Ising network of six spins with a mode that stretches three bonds

With Pauli matrices X, Y, Z, and no cut-off on the quanta, whose energy is the unit,
H = h + a†a + gV(a + a†), g = 0.4,
h = 0.5(X₁ + X₂ + X₃ + X₄ + X₅ + X₆) − 0.5(Z₁Z₂ + Z₂Z₃ + Z₂Z₄ + Z₂Z₅ + Z₃Z₄ + Z₃Z₅ + Z₃Z₆ + Z₄Z₅ + Z₄Z₆),
V = Z₁Z₂ + Z₃Z₅ + Z₄Z₆.
Enclose the lowest energy E.

Bounds are rounded outwards (lower ones down, upper ones up). Gaps come from the printed numbers.

h has the lowest level −5.121. With |A|² = A†A, dropping |a + gV|² leaves h − 0.16V² ≥ −6.338, where
V² = 3 + 2(Z₁Z₂Z₃Z₅ + Z₁Z₂Z₄Z₆ + Z₃Z₄Z₅Z₆).
The bound ignores the commutators
C = [h, V] = −i(Y₁Z₂ + Z₁Y₂ + Y₃Z₅ + Z₃Y₅ + Y₄Z₆ + Z₄Y₆),
D = [V, C] = −2(X₁ + X₂ + X₃ + X₄ + X₅ + X₆),
C†C = 6 + 2(X₁X₂ + X₃X₅ + X₄X₆) + 2(Y₁Z₂Y₃Z₅ + Y₁Z₂Z₃Y₅ + Z₁Y₂Y₃Z₅ + Z₁Y₂Z₃Y₅ + Y₁Z₂Y₄Z₆ + Y₁Z₂Z₄Y₆ + Z₁Y₂Y₄Z₆ + Z₁Y₂Z₄Y₆ + Y₃Y₄Z₅Z₆ + Y₃Z₄Z₅Y₆ + Z₃Y₄Y₅Z₆ + Z₃Z₄Y₅Y₆).

Eigenstates have ⟨[H, Va]⟩ = ⟨(C − V)a − gV²⟩ = 0. Adding cg times this and its adjoint turns the square into |a + g(1 − c)V − gcC|², and leaves h − g²[(1 + c²)V² − c(1 − c)D + c²C†C]. Its lowest level, a lower bound on E for any c, is at least −6.325 at c = 0.03, −6.319 at 0.05, −6.315 at 0.1, −6.327 at 0.15 and −6.352 at 0.2 (near the best of eleven values tried, 20 ms in all). For c = 0.1 the operator is
h − 0.1616V² + 0.0144D − 0.0016C†C = −0.4944 + 0.4712(X₁ + X₂ + X₃ + X₄ + X₅ + X₆) − 0.0032(X₁X₂ + X₃X₅ + X₄X₆) − 0.5(Z₁Z₂ + Z₂Z₃ + Z₂Z₄ + Z₂Z₅ + Z₃Z₄ + Z₃Z₅ + Z₃Z₆ + Z₄Z₅ + Z₄Z₆) − 0.0032(Y₁Z₂Y₃Z₅ + Y₁Z₂Z₃Y₅ + Z₁Y₂Y₃Z₅ + Z₁Y₂Z₃Y₅ + Y₁Z₂Y₄Z₆ + Y₁Z₂Z₄Y₆ + Z₁Y₂Y₄Z₆ + Z₁Y₂Z₄Y₆ + Y₃Y₄Z₅Z₆ + Y₃Z₄Z₅Y₆ + Z₃Y₄Y₅Z₆ + Z₃Z₄Y₅Y₆) − 0.3232(Z₁Z₂Z₃Z₅ + Z₁Z₂Z₄Z₆ + Z₃Z₄Z₅Z₆).

The adiabatic bound works with the coordinate q = (a + a†)/2 instead. The zero-point energy of an oscillator of frequency κ gives a†a ≥ (1 − κ²)q² − (1 − κ)/2, and what is left can be minimized at each q. The lowest level of h + 0.8qV is concave in q, so it lies above its chords, and its slope is at most 2.4 in size. At q = −1.4, −1.2, …, 1.4 it is at least −8.168, −7.711, −7.258, −6.81, −6.369, −5.937, −5.519, −5.121, −4.753, −4.431, −4.173, −3.998, −3.92, −3.952, −4.093. With κ = 0.2 the worst piece is −4.993 + 2.265q + 0.96q² − 0.4, at q ≈ −1.180, so E ≥ −6.729. A finer and wider grid gives −6.729 at κ = 0.2, and a coherent state at q = −1.15 gives E ≤ −6.274.

Ritz gives −5.766 with 1 quantum, −6.062 with 2, −6.256 with 4 and −6.285991 with 8. From below, E ≥ x if every 64×64 pivot Fₙ = h + n − x − (n + 1)g²VFₙ₊₁⁻¹V is positive, where a completed square shows Fₙ ≥ n/2 for large n. With that and Ritz at 20 quanta, E is in [−6.2860635, −6.2860634] (0.1 s). Relative to the shift from h's level (≈ 1.17) the gaps are 4.4% (square), 2.5% (commutator) and 38% (adiabatic).

uncertified means | h | V² | D | C†C
lowest level at c = 0 | −5.04 | 8.10 | 3.29 | 6.40
at c = 0.1 | −5.02 | 8.21 | 3.07 | 6.38
Ritz state, with ⟨a†a⟩ ≈ 1.3 | −4.99 | 8.30 | 2.85 | 6.52

As g varies, with the lower bounds on the left:
g | square | commutator (c) | adiabatic (κ) | E | coherent state
0.1 | −5.191 | −5.188 (0.15) | −5.385 (0.75) | [−5.184, −5.183] | −5.179
0.2 | −5.406 | −5.395 (0.1) | −5.714 (0.5) | [−5.382, −5.381] | −5.371
0.3 | −5.783 | −5.765 (0.1) | −6.146 (0.3) | [−5.742, −5.741] | −5.728
0.4 | −6.338 | −6.315 (0.1) | −6.729 (0.2) | [−6.287, −6.286] | −6.274
0.6 | −8.015 | −7.991 (0.05) | −8.436 (0.1) | [−7.962, −7.961] | −7.953
0.8 | −10.453 | −10.433 (0.05) | −10.894 (0.05) | [−10.408, −10.407] | −10.403